The monomer–dimer gas on the fluorite net with two types of bond

The infinite fluorite net has sites A, B and C in each cell (r₁,r₂,r₃). With a bare letter meaning cell 0, the bonds of type 1 are the translates of A–B, A–B(−1,0,0), A–B(0,−1,0) and A–B(0,0,−1); those of type 2 are the translates of B–C, B–C(−1,0,0), B–C(0,−1,0) and B–C(0,0,−1). Dimers cover bonds, no two sharing a site, with activity 3z on type 1 and z on type 2, where z = 1/4. Bound the pressure p = lim (ln Z)/N per site.

Bounds are rounded outwards (lower ones down, upper ones up). Gaps and percentages come from the printed numbers.

By Heilmann–Lieb the matching polynomial's roots are real, with squares x ≤ 4×15 = 60, as a path continues along bonds of total weight at most 15. So p is the mean of g(x) = ½ ln(1 + (1/4)x), whose derivatives alternate in sign. By Godsil, ⟨xᵏ⟩ counts closed walks of length 2k on the tree of self-avoiding paths, each outward step weighted by its activity over z.

From A, the paths of 1, 2, … steps weigh 12, 156, 1116, 14688, 104328, and the closed walks of 2, 4, … steps 12, 12² + 4×3×13 = 300, 12³ + 2×12×156 + 4×3×13² + 1116 = 8616, then 267168 and 8695056.
From B, the paths of 1, 2, … steps weigh 16, 120, 1584, 11232, 147744, and the closed walks of 2, 4, … steps 16, 16² + 4×3×9 + 4×3 = 376, 16³ + 2×16×120 + 4×3×9² + 4×3² + 1584 = 10528, then 322432 and 10419136.
From C, the paths of 1, 2, … steps weigh 4, 60, 468, 6048, 43416, and the closed walks of 2, 4, … steps 4, 4² + 4×15 = 76, 4³ + 2×4×60 + 4×15² + 468 = 1912, then 55264 and 1724080.
With six rings of 4 bonds per cell, of total weight 54, the mean first departs from that on the tree of all non-reversing paths at k = 4: 645296/3 − 8×54/3 = 644864/3.

For k = 0, 1, …, the moments mₖ = ⟨xᵏ⟩ begin 1, 32/3, 752/3, 21056/3, 644864/3, 20838272/3, 697941632/3, 23985136256/3. The means of (60 − x)xᵏ begin 148/3, 1168/3, 24064/3, 618496/3, 17853568/3, 552354688/3.

A Gauss, Radau or Lobatto rule replaces the spectrum by a few weighted nodes with the same moments up to order K, fixing none, one or both ends of x's range as nodes. The others are the roots of a polynomial that is orthogonal under the weight which vanishes at those ends. The rule integrates a Hermite interpolant of g, whose remainder has one sign, so rules with a node at 0 give lower bounds and the others upper bounds.
K = 1: Lobatto gives (37/45) g(0) + (8/45) g(60), so p ≥ 0.246.
   Gauss gives g(32/3), so p ≤ 0.650.
K = 2: Radau gives (77/141) g(0) + (64/141) g(47/2), so p ≥ 0.437.
   Radau gives 0.9467 g(292/37) + (77/1446) g(60) ≈ 0.516 + 0.074, so p ≤ 0.590.
K = 3: Lobatto gives 0.50727 g(0) + 0.47966 g(1504/73) + (47/3595) g(60) ≈ 0 + 0.4357 + 0.0181, so p ≥ 0.453.
   Gauss, from the roots of 77x² − 2444x + 6768, gives 0.7032 g(3.065) + 0.2968 g(28.68) ≈ 0.200 + 0.312, so p ≤ 0.512.
K = 4: Radau, from the roots of 47x² − 2084x + 18048, gives (475/1128) g(0) + 0.3940 g(11.80) + 0.1849 g(32.54) ≈ 0 + 0.2706 + 0.2045, so p ≥ 0.475.
   Radau, from the roots of 2861x² − 82592x + 186624, gives 0.6633 g(2.471) + 0.3326 g(26.40) + 0.004122 g(60) ≈ 0.160 + 0.337 + 0.006, so p ≤ 0.503.
K = 5: Lobatto, from the roots of 288x² − 11995x + 94624, gives 0.40656 g(0) + 0.38058 g(10.57) + 0.21189 g(31.08) + 0.00096958 g(60) ≈ 0 + 0.246 + 0.230 + 0.001, so p ≥ 0.477.
   Gauss, from the roots of 950x³ − 49481x² + 598332x − 646704, gives 0.54328 g(1.1965) + 0.31891 g(16.585) + 0.13781 g(34.303) ≈ 0.071 + 0.261 + 0.156, so p ≤ 0.488.

Gaps are relative to the last row's midpoint, p ≈ 0.482, and K = 9 is skipped.
K | p ≥ | p ≤ | gap/p
6 | 0.4807 | 0.4862 | 1.1%
7 | 0.4810 | 0.4832 | 0.46%
8 | 0.4816 | 0.4828 | 0.25%
10 | 0.48180 | 0.48203 | 0.048%
These rules and 10 exact moments took 0.9 s. The Mayer series begins 4/3 − 47/12 + 329/18 − 2519/24 ≈ −89.26, with growing terms. At K = 8, knowing only x ≤ 120 gives p ≤ 0.4830, and having no ceiling p ≤ 0.4832, which multiply the gap by 1.2 and 1.3.

The covered share of the sites is ρ = ⟨zx/(1 + zx)⟩. Its derivatives in x alternate too, and the rules without the top node are Padé approximants. These are the first few.
ρ ≤ 32z/(3 + 32z) ≤ 0.7273
ρ ≥ 64z/(6 + 141z) ≥ 0.3878
ρ ≤ (2464z + 20304z²)/(231 + 7332z + 20304z²) ≤ 0.5656
ρ ≥ (1504z + 31344z²)/(141 + 6252z + 54144z²) ≥ 0.4589
ρ ≤ (30400z + 868992z² + 1940112z³)/(2850 + 148443z + 1794996z² + 1940112z³) ≤ 0.5055
K = 10 gives 0.4796 ≤ ρ ≤ 0.4812. The Bethe approximation, which ignores rings, gives p ≈ 0.48168, and that lies 0.025% of p below the lower bound.